A two-dimensional donor with Rashba coupling, in an in-plane Zeeman field

In effective atomic units, H = ½p² + (σ_xp_y − σ_yp_x) − 2σ_x − 1/r, with Pauli matrices σ. Enclose E, the lowest level with odd parity under x → −x combined with σ_x, in the 2D continuum.

Bounds are rounded outwards (lower ones down, upper ones up). Gaps and percentages come from the printed numbers.

Without the attraction, H₀ has the lowest band ½p² − √((p_y − 2)² + p_x²). At its minimum the spin lies along the field, and the energy is E₀ = −1²/2 − 2 = −2.5. Below, a label (m, spin) stands for its normalized projection on the mirror sector, so that m = 0 with ↑ has the spinor (|↑⟩ − |↓⟩)/√2.

Absorbing the coupling into a matrix gauge field costs at most (1 + 1)/2, so the diamagnetic inequality gives E ≥ −2 − 1 − 2 = −5. Giving 0.33p² to the attraction puts its lowest level in this sector, n = 1/2, at −2/0.66. Then the band of H₀ − 0.33p² starts at −1²/0.68 − 2 = −59/17. Together, E ≥ −6.5009. From above, the trial function e^(−λr) with n, m, spin = 1/2, 0, ↑ has ⟨H⟩ = 0.5λ² − 2λ + 2, and λ = 2 gives E ≤ 0.

To prove E ≥ ε, show that H − ε has no negative eigenvalue. For a share t of the kinetic energy, write H − ε = [t(p² + λ²)/2 − 1/r] + W. The bracket is diagonal in the Sturmians, which are Coulomb functions with the common exponent λ and ⟨1/r⟩ = 1. Its entries are tλn − 1, with n = radial nodes + |m| + ½, so only the first few are negative. If W ≥ 0, then W ≥ WP(PWP)⁻¹PW for any projector P (Aronszajn), and with P on a few Sturmians that leaves a finite matrix. For one function φ, with w = ⟨s, Wφ⟩ on each Sturmian s, the determinant changes sign, so that one negative eigenvalue is lifted, if ⟨φ, Wφ⟩ + Σw²/(tλn − 1) < 0. Sturmians left out of a table have w = 0.

Take t = 0.38, λ = 2.5 and ε = −4. Then the band of H₀ − 0.19p² starts at −1²/1.24 − 2 = −87/31. That is at least ε + tλ²/2 = −2.8125, so W ≥ 0. For the single Sturmian φ with n, m, spin = 1/2, 0, ↑,
  Wφ = [0.775/r + 0.875 + (σ_xp_y − σ_yp_x) − 2σ_x]φ.
The table has each operator's element between s and φ at λ = 1. By scaling, w is their sum with the weights 0.875/2.5 = 0.35, 1 and −2/2.5 = −0.8, plus 0.775 for s = φ.
s (n, m, spin) | overlap | σ_xp_y − σ_yp_x | σ_x | w | tλn − 1 | w²/(tλn − 1)
1/2, 0, ↑ | 1/2 | 0 | −1/2 | 1.350 | −0.525 | −3.471
3/2, 0, ↑ | −1/2 | 0 | 1/2 | −0.5750 | 0.425 | 0.7779
3/2, 1, ↓ | 0 | √2/2 | 0 | 0.7071 | 0.425 | 1.176
The last column and ⟨φ, Wφ⟩ = 1.350 add up to −0.17 < 0. That lifts the bracket's only negative entry, so E ≥ −4.

Now P takes all Sturmians with n ≤ N. The upper bound is Rayleigh–Ritz's in the same shells, with its own λ, and both are checked in interval arithmetic.
N | functions | λ | t | lower | upper | gap/binding | seconds, given λ
1/2 | 1 | 2.5 | 0.38 | −4.0 | 0.0 | 12 | 0.009
3/2 | 4 | 2 | 0.28 | −3.26 | −2.38 | 2.6 | 0.009
5/2 | 9 | 2 | 0.2 | −3.03 | −2.71 | 0.94 | 0.009
9/2 | 25 | 1.5 | 0.205 | −2.861 | −2.830 | 0.091 | 0.01
13/2 | 49 | 1.5 | 0.196 | −2.8434 | −2.84118 | 0.0065 | 0.02
19/2 | 100 | 1.5 | 0.195 | −2.842118 | −2.842084 | 9.9e-5 | 0.03
27/2 | 196 | 1.5 | 0.19 | −2.84210015 | −2.84210002 | 3.8e-7 | 0.04
The binding energy obeys 0.34210002 ≤ E₀ − E ≤ 0.34210015, and relative gaps use its lower end. The earlier lower bounds fall short of the best upper one by 631% (diamagnetic inequality), 1070% (shared kinetic energy) and 338% (one-function projection).

Perturbation theory from −2 adds 2 at first order, and −1 (|m| = 1) at second order. Its total, −1.00, is above the best upper bound by 538% of the binding energy.

Keeping only the lowest angular momenta, at N = 19/2 and the same λ, with t searched afresh:
max abs(m) | its weight in ψ at N = 27/2 (uncertified) | lower | upper
0 | 0.0472 | −3.82 | 0.1
1 | 0.4393 | −3.20 | −2.41
2 | 0.3331 | −2.99 | −2.73
3 | 0.1299 | −2.895 | −2.815
4 | 0.0382 | −2.857 | −2.8353

The best Ritz function's moments (uncertified), with the first trial's in brackets, are ⟨1/r⟩ ≈ 0.866 (4.00), ⟨r⟩ ≈ 1.89 (0.500), ⟨σ_xp_y − σ_yp_x⟩ ≈ −1.24 (0) and ⟨σ_x⟩ ≈ 0.894 (−1.00).

Other levels, bounded the same way:
sector | level | lower | upper | level − E ≥ | ≤
even mirror parity | 1 | −4.69605 | −4.69603 | −1.85395 | −1.85392

Varying the Zeeman field:
Zeeman field | E₀ | binding at least | at most
0 | −0.5 | 2.38284 | 2.38286
1 | −1.5 | 0.80198 | 0.80199
2 | −2.5 | 0.34210 | 0.34211
4 | −4.5 | 0.26834 | 0.26835
8 | −8.5 | 0.24385 | 0.24386